Bounds from closed walks for the Hubbard model on the dice lattice at n = 1

Spin-½ electrons move on an infinite two-dimensional lattice with sites A, B and C in each cell. Each cell's bonds, with the far end's cell offset in brackets, are A–B, B–A(1,0), C–A(1,0), B–A(0,1), C–A(0,1), C–A(1,1). Coordination numbers are 6 for A, and 3 for B and C.

  H = −Σ_bonds t T_ij + Σ_sites U d_i,

with T_ij = Σ_σ (c†_iσ c_jσ + h.c.), n_i = n_i↑ + n_i↓ and d_i = n_i↑ n_i↓. Here t = 1 and U = 10. There is n = 1 electron per site, and e is the ground-state energy per site. What do closed walks prove about e and ⟨d⟩?

Bounds are rounded outwards (lower ones down, upper ones up). Gaps come from the printed bounds.

The Langer–Mattis bound. The lattice is bipartite, with A on one side and B and C on the other, so averaging over particle–hole conjugation makes every ⟨n_iσ⟩ = ½. Then b_iσ = (2n_i,−σ − 1)c_iσ has {b, b†} = 1 and ⟨{c, b†}⟩ = 0, so c and b obey Pauli's principle as two orbitals would. Since d = (c†b + b†c)/4 + n_σ/2, H is quadratic in them apart from U/4 per site, and a level ε of the hopping matrix gives the block [[ε, 1.25], [1.25, 0]] for each spin. Filling the negative levels gives
  e ≥ 2.5 − avg √(ε² + 6.25),
where avg is the mean over that matrix's spectrum. The Fermi sea in a staggered magnetic field ±Δ has ⟨d_i⟩ = ¼ − m_i², m_i being its staggered shift of ⟨n_i↑⟩. With |U|m² ≥ 2Δm − Δ²/|U|,
  e ≤ 2.5 + Δ²/10 − avg √(ε² + Δ²).

At wave vector k the levels solve ε³ − (6 + 4 cos k₁ + 4 cos k₂ + 4 cos(k₁ − k₂))ε = 0. Let w count the walks of j steps to each site. Then Σw², averaged over the start, is M_2j = avg ε^2j.
  From A, by j:
    1: 1 on C(−1,−1), B(−1,0), C(−1,0), B(0,−1), C(0,−1), B. Σw² = 6.
    2: 6 on A; 2 on A(−1,0), A(−1,1), A(0,−1), A(0,1), A(1,−1), A(1,0). Σw² = 60.
    3: 10 on 6 sites; 4 on 6 sites; 2 on 12 sites. Σw² = 744.
    4: 60 on A; 32 on A(−1,0), A(−1,1), A(0,−1), A(0,1), A(1,−1), A(1,0); 8 on A(−2,1), A(−1,−1), A(−1,2), A(1,−2), A(1,1), A(2,−1); 4 on A(−2,0), A(−2,2), A(0,−2), A(0,2), A(2,−2), A(2,0). Σw² = 10224.
    5: 124 on 6 sites; 72 on 6 sites; 44 on 12 sites; 12 on 12 sites; 8 on 6 sites; 4 on 12 sites. Σw² = 148896.
    6: 744 on A; 480 on 6 sites; 192 on 6 sites; 120 on 6 sites; 24 on 12 sites; 8 on 6 sites. Σw² = 2250816.
  From B (and likewise C), by j:
    1: 1 on A, A(0,1), A(1,0). Σw² = 3.
    2: 3 on B; 2 on C(−1,0), C(0,−1), C; 1 on C(−1,−1), B(−1,0), B(−1,1), C(−1,1), B(0,−1), B(0,1), B(1,−1), C(1,−1), B(1,0). Σw² = 30.
    3: 10 on A, A(0,1), A(1,0); 4 on A(−1,1), A(1,−1), A(1,1); 2 on A(−1,0), A(−1,2), A(0,−1), A(0,2), A(2,−1), A(2,0). Σw² = 372.
    4: 30 on B; 24 on 3 sites; 16 on 6 sites; 14 on 3 sites; 6 on 6 sites; 4 on 6 sites; 2 on 12 sites. Σw² = 5112.
    5: 124 on 3 sites; 72 on 3 sites; 44 on 6 sites; 12 on 6 sites; 8 on 3 sites; 4 on 6 sites. Σw² = 74448.
    6: 372 on B; 320 on 3 sites; 240 on 6 sites; 212 on 3 sites; 128 on 6 sites; 96 on 6 sites; 60 on 6 sites; 56 on 6 sites; 24 on 3 sites; 16 on 6 sites; 12 on 12 sites; 8 on 3 sites; 4 on 12 sites. Σw² = 1125408.
So M_2 = (6 + 2 × 3)/3 = 4, M_4 = (60 + 2 × 30)/3 = 40, M_6 = (744 + 2 × 372)/3 = 496, M_8 = (10224 + 2 × 5112)/3 = 6816, M_10 = 99264 and M_12 = 1500544.

In x = ε², the square root has negative even derivatives and positive odd ones. So Gauss's quadrature overestimates its mean, and Radau's, with an extra node at x = 0, underestimates it.
  One Gauss node, at M_2: e ≥ 2.5 − √(4 + 6.25) ≥ −0.7016.
  One Radau node, at M_4/M_2 = 10 with weight M_2²/M_4 = 0.4, and Δ = 4.7: 2.5 + 2.209 − (0.6) × 4.7 − (0.4)√(10 + 22.09) gives e ≤ −0.3769.
More nodes are zeros of the orthogonal polynomials P_(j+1) = εP_j − a_j P_(j−1), with a_j = 4, 6, 4, 16/3, 11/3, 127/22. Each sum is of weight × square root, and its bound is certified from unrounded values.
  Gauss, to M_6: x² − 14x + 16 = 0 at 1.25544 and 12.74456; 0.76112 × 2.73961 + 0.23888 × 4.35827 ≈ 3.12628, so e ≥ −0.6263.
  Radau, to M_8, Δ = 4.6: 3x² − 58x + 208 = 0 at 4.75636 and 14.57697; 0.46154 × 4.60000 + 0.39194 × 5.09081 + 0.14652 × 5.97804 ≈ 4.99428, so e ≤ −0.3782.
  Gauss, to M_10: 3x³ − 69x² + 362x − 176 = 0 at 0.54058, 7.03676 and 15.42266; 0.60705 × 2.60587 + 0.28482 × 3.64510 + 0.10813 × 4.65539 ≈ 3.12348, so e ≥ −0.6235.
  Radau, to M_12, Δ = 4.6: 22x³ − 633x² + 5110x − 10096 = 0 at 2.93232, 9.69046 and 16.14995; 0.40254 × 4.60000 + 0.33743 × 4.90839 + 0.18406 × 5.55432 + 0.07597 × 6.10819 ≈ 4.99429, so e ≤ −0.3782.
Walks of 16 steps give −0.6234 ≤ e ≤ −0.3782, and of 24 or 32 steps give −0.6233 ≤ e ≤ −0.3782, in <0.1 s. By Radau's rule the lower formula is at most −0.6232.

Anderson's bound instead spreads one cell of H − μN over equivalent terms of an operator h on the sites B00 C00 A01 B01 A10 A11, numbered from 1, and takes its lowest level over all particle numbers. Sites are named by position, so B10 is site B of cell (1,0). The best weights, at μ = 5, round to
  h = −1.4(T_13 + T_34)/2 − 0.63(T_15 + T_46)/2 − 1.82 T_23 − 2.15(T_25 + T_26)/2 + 7.8 d_3 + 2.2(d_5 + d_6)/2 + 3.66(d_1 + d_4)/2 + 16.34 d_2 − 3.9 n_3 − 1.1(n_5 + n_6)/2 − 1.83(n_1 + n_4)/2 − 8.17 n_2.
With 0, 1, 2, … electrons the lowest levels are about 0.00, −9.10, −13.74, −14.82, −15.82, −16.60, −17.149, −16.60, −15.82, −14.82, −13.74, −9.10, 0.00. The proved minimum gives e ≥ [−17.1490 + 5 × 3]/3 ≥ −0.7164.
Below, U varies, and the best bounds' gap is relative to |upper bound|.
U | Langer–Mattis | cluster | upper bound | gap
2.5 | −1.1408 | −1.5120 | −0.9867 | 16%
5 | −0.9067 | −1.1539 | −0.6656 | 36%
10 | −0.6233 | −0.7164 | −0.3782 | 65%
20 | −0.3675 | −0.3724 | −0.1970 | 87%
40 | −0.1953 | −0.1839 | −0.0996 | 85%
The cluster is better at U = 40. At large U the two formulas tend to −8/|U| and −4/|U|.

Thus, at U = 10, −0.6233 ≤ e ≤ −0.3782. The lower bound comes from walks of 32 steps, by a separate certificate that is not shown. Since e is concave in U with slope ⟨d⟩, the chord to U = 40 gives ⟨d⟩ ≥ (−0.1839 + 0.3782)/30 ≥ 0.006, and that to U = 2.5 gives ⟨d⟩ ≤ (−0.3782 + 1.1408)/7.5 ≤ 0.102. Uncertified, the lower formula's slope is 0.041, and a mean-field state with about the energy of the upper bound has 0.034.